Ground-state bootstrap of coupled anharmonic modes

On the whole of ℝ³, with ħ = 1, H = ½(p_x² + p_y² + p_z²) + V and
  V = 2x² + 0.5x⁴ + 2y² + 0.5y⁴ + 0.5z² + z⁴ − 0.1x²y² + 2xyz + 2xz + 0.1xz³.
Bound the ground energy E₀ on both sides.

Bounds, including derived ones, are rounded outwards (lower ones down, upper ones up). Widths, growth factors and percentages come from the printed numbers, and keep two significant digits.

The ground state is invariant under (x, z) → (−x, −z). The partial derivatives of V are
  V_x = 2x³ − 0.2xy² + 0.1z³ + 2yz + 4x + 2z
  V_y = −0.2x²y + 2y³ + 2xz + 4y
  V_z = 0.3xz² + 4z³ + 2xy + 2x + z
Stationarity, ⟨[H, O]⟩ = 0, gives
  O = xp_x: ⟨p_x²⟩ = 2⟨x⁴⟩ − 0.2⟨x²y²⟩ + 0.1⟨xz³⟩ + 2⟨xyz⟩ + 4⟨x²⟩ + 2⟨xz⟩
  O = yp_y: ⟨p_y²⟩ = −0.2⟨x²y²⟩ + 2⟨y⁴⟩ + 2⟨xyz⟩ + 4⟨y²⟩
  O = zp_z: ⟨p_z²⟩ = 0.3⟨xz³⟩ + 4⟨z⁴⟩ + 2⟨xyz⟩ + 2⟨xz⟩ + ⟨z²⟩
  O = p_y: −0.2⟨x²y⟩ + 2⟨y³⟩ + 2⟨xz⟩ + 4⟨y⟩ = 0
  O = xp_z − zp_x: −2⟨x³z⟩ + 0.3⟨x²z²⟩ + 0.2⟨xy²z⟩ + 4⟨xz³⟩ − 0.1⟨z⁴⟩ + 2⟨x²y⟩ − 2⟨yz²⟩ + 2⟨x²⟩ − 3⟨xz⟩ − 2⟨z²⟩ = 0
So E₀ = ⟨ε⟩, with ε = 1.5x⁴ − 0.3x²y² + 0.3xz³ + 1.5y⁴ + 3z⁴ + 5xyz + 4x² + 4xz + 4y² + z².

Every state has ⟨O†O⟩ ≥ 0, and the ground state also has ⟨O†[H, O]⟩ ≥ 0, as O cannot lower its energy. For O = ∂_x + W, with a polynomial W, these are ⟨P⟩ ≥ 0 and ⟨N⟩ ≥ 0, where
  P = xV_x + W² − W_x, N = ½V_xx − 2WV_x + 0.5|∇W|², and likewise in the other variables.

From below:
  O = ∂_x + 2x + 0.6z + 0.2xy + 0.3yz: P₁ = 2x⁴ − 0.16x²y² + 0.12xy²z + 0.1xz³ + 0.09y²z² + 0.8x²y + 3.44xyz + 0.36yz² + 8x² + 4.4xz + 0.36z² − 0.2y − 2
  O = ∂_y + 0.1 + 2y − 0.3x² + 0.3xz − 0.2z²: P₂ = 0.09x⁴ − 0.18x³z − 0.2x²y² + 0.21x²z² − 0.12xz³ + 2y⁴ + 0.04z⁴ − 1.2x²y + 3.2xyz − 0.8yz² − 0.06x² + 0.06xz + 8y² − 0.04z² + 0.4y − 1.99
  O = ∂_z + 0.6x + 1.4z + 0.3xy + 0.1yz: P₃ = 0.09x²y² + 0.06xy²z + 0.3xz³ + 0.01y²z² + 4z⁴ + 0.36x²y + 2.96xyz + 0.28yz² + 0.36x² + 3.68xz + 2.96z² − 0.1y − 1.4
  ε − 0.5P₁ − 0.5P₂ − 0.5P₃ = 0.455x⁴ + 0.09x³z − 0.165x²y² − 0.105x²z² − 0.09xy²z + 0.16xz³ + 0.5y⁴ − 0.05y²z² + 0.98z⁴ + 0.02x²y + 0.2xyz + 0.08yz² − 0.15x² − 0.07xz − 0.64z² − 0.05y + 2.695
This equals 2.53 + vᵀGv, where the positive pivots of G's Gaussian elimination show that it is a sum of squares:
  v = (z², y², xz, x², y, 1), G = [0.98, −0.025, 0.08, −0.12, 0.04, −0.32; −0.025, 0.5, −0.045, −0.0825, 0, −0.053; 0.08, −0.045, 0.135, 0.045, 0.1, −0.035; −0.12, −0.0825, 0.045, 0.455, 0.01, −0.075; 0.04, 0, 0.1, 0.01, 0.106, −0.025; −0.32, −0.053, −0.035, −0.075, −0.025, 0.165], pivots ≈ 0.98, 0.50, 0.12, 0.41, 0.028, 0.015
Hence E₀ ≥ 2.53.

From above:
  O = ∂_x + 2.7x: N₄ = −10.8x⁴ + 1.08x²y² − 0.54xz³ − 10.8xyz − 18.6x² − 10.8xz − 0.1y² + 5.645
  O = ∂_y + 2.6y: N₅ = 1.04x²y² − 10.4y⁴ − 10.4xyz − 0.1x² − 17.8y² + 5.38
  O = ∂_z + 3.2z: N₆ = −1.92xz³ − 25.6z⁴ − 12.8xyz − 12.5xz − 0.4z² + 5.62
  −ε − 0.21N₄ − 0.23N₅ − 0.16N₆ + 0.08V_y = 0.768x⁴ − 0.166x²y² + 0.1206xz³ + 0.892y⁴ + 1.096z⁴ − 0.016x²y + 1.708xyz + 0.16y³ − 0.071x² + 0.428xz + 0.115y² − 0.936z² + 0.32y − 3.32205
This equals −3.9 + vᵀGv:
  v = (z², y², xz, x², y, 1), G = [1.096, 0, 0.0603, −0.54, 0, −0.468; 0, 0.892, 0, −0.083, 0.08, −0.3; 0.0603, 0, 1.08, 0, 0.854, 0.214; −0.54, −0.083, 0, 0.768, −0.008, −0.0355; 0, 0.08, 0.854, −0.008, 0.715, 0.16; −0.468, −0.3, 0.214, −0.0355, 0.16, 0.57795], pivots ≈ 1.1, 0.89, 1.1, 0.49, 0.029, 0.030
Hence E₀ ≤ 3.9.

Give weight 1 to x, y and z and weight 2 to each momentum. Both conditions, for all O up to a total weight, and stationarity, for products of two such O, form a semidefinite program in the moments. Its least and greatest ⟨H⟩ bound E₀, and its duals are checked exactly. The width between the bounds is relative to the zero-point energy, E₀ − min V ≈ 2.89.

constraints | free moments | lower | upper | width | seconds
⟨V⟩ with position moments only | 18 | −0.0001 | none | — | 0.03
weight 2, without ⟨O†[H, O]⟩ ≥ 0 | 16 | 2.58 | none | — | 0.04
weight 2 (13 operators) | 24 | 2.58 | 3.58 | 0.35 | 0.06
weight 3 (32 operators) | 68 | 2.8831 | 2.915 | 0.011 | 0.4
weight 4 (71 operators) | 135 | 2.885554 | 2.88586 | 1.1×10⁻⁴ | 4
weight 5 (140 operators) | 274 | 2.88556589 | 2.88556634 | 1.6×10⁻⁷ | 52

Trial states give E₀ ≤ 2.958 (Hartree product) and E₀ ≤ 2.88556592 (24 oscillator states a variable). The bootstrap's upper bound passes the first at weight 3.

With constraints left out at weight 3, each bound's distance from the opposite end of the best interval, [2.88556589, 2.88556592], grows by the factor in brackets:

restriction | lower | upper
no O above weight 2 mixes three variables | 2.8830 (×1.0) | 2.915 (×1.0)
⟨O†[H, O]⟩ ≥ 0 only to weight 2, stationarity kept | 2.58 (×120) | 3.58 (×24)
no O of weight 3 acts on x | 2.808 (×31) | 3.05 (×5.6)
no O of weight 3 acts on y | 2.829 (×23) | 3.04 (×5.2)
no O of weight 3 acts on z | 2.70 (×75) | 3.23 (×12)

The same constraints bound other means. The further columns are uncertified.

mean of | certified at weight 3 | a loose optimum at weight 2, without ⟨O†[H, O]⟩ ≥ 0 | Hartree product state
y | [0.0233, 0.0274] | 0.044 | 0 within 10⁻⁴
x² | [0.2377, 0.2430] | 0.28 | 0.22
y² | [0.2208, 0.2236] | 0.24 | 0.22
z² | [0.271, 0.288] | 0.39 | 0.26
x²y² | [0.0535, 0.0590] | 0.069 | 0.048
y²z² | [0.0609, 0.0698] | 0.095 | 0.056
xz | [−0.0699, −0.0618] | −0.12 | 0 within 10⁻⁴
x⁴ | [0.1641, 0.1735] | 0.082 | 0.14
p_x² | [1.1206, 1.1285] | 1.01 | 1.14

O = −0.76x + z − 0.15xy + 0.13yz + 0.04x³ has zero mean, ⟨O[H, O]⟩ ≤ 0.7854 and ⟨O²⟩ ≥ 0.5037, so E₁ − E₀ ≤ 1.560 (diagonalization gives 1.493). The variance of z is at least 0.271, so the dipole sum rule makes its polarizability at least 4 × 0.271² ≥ 0.293. A Gaussian with variances 0.22, 0.22 and 0.25 gives E₀ ≤ 2.9693, above the best upper bound by 2.9% of the zero-point energy.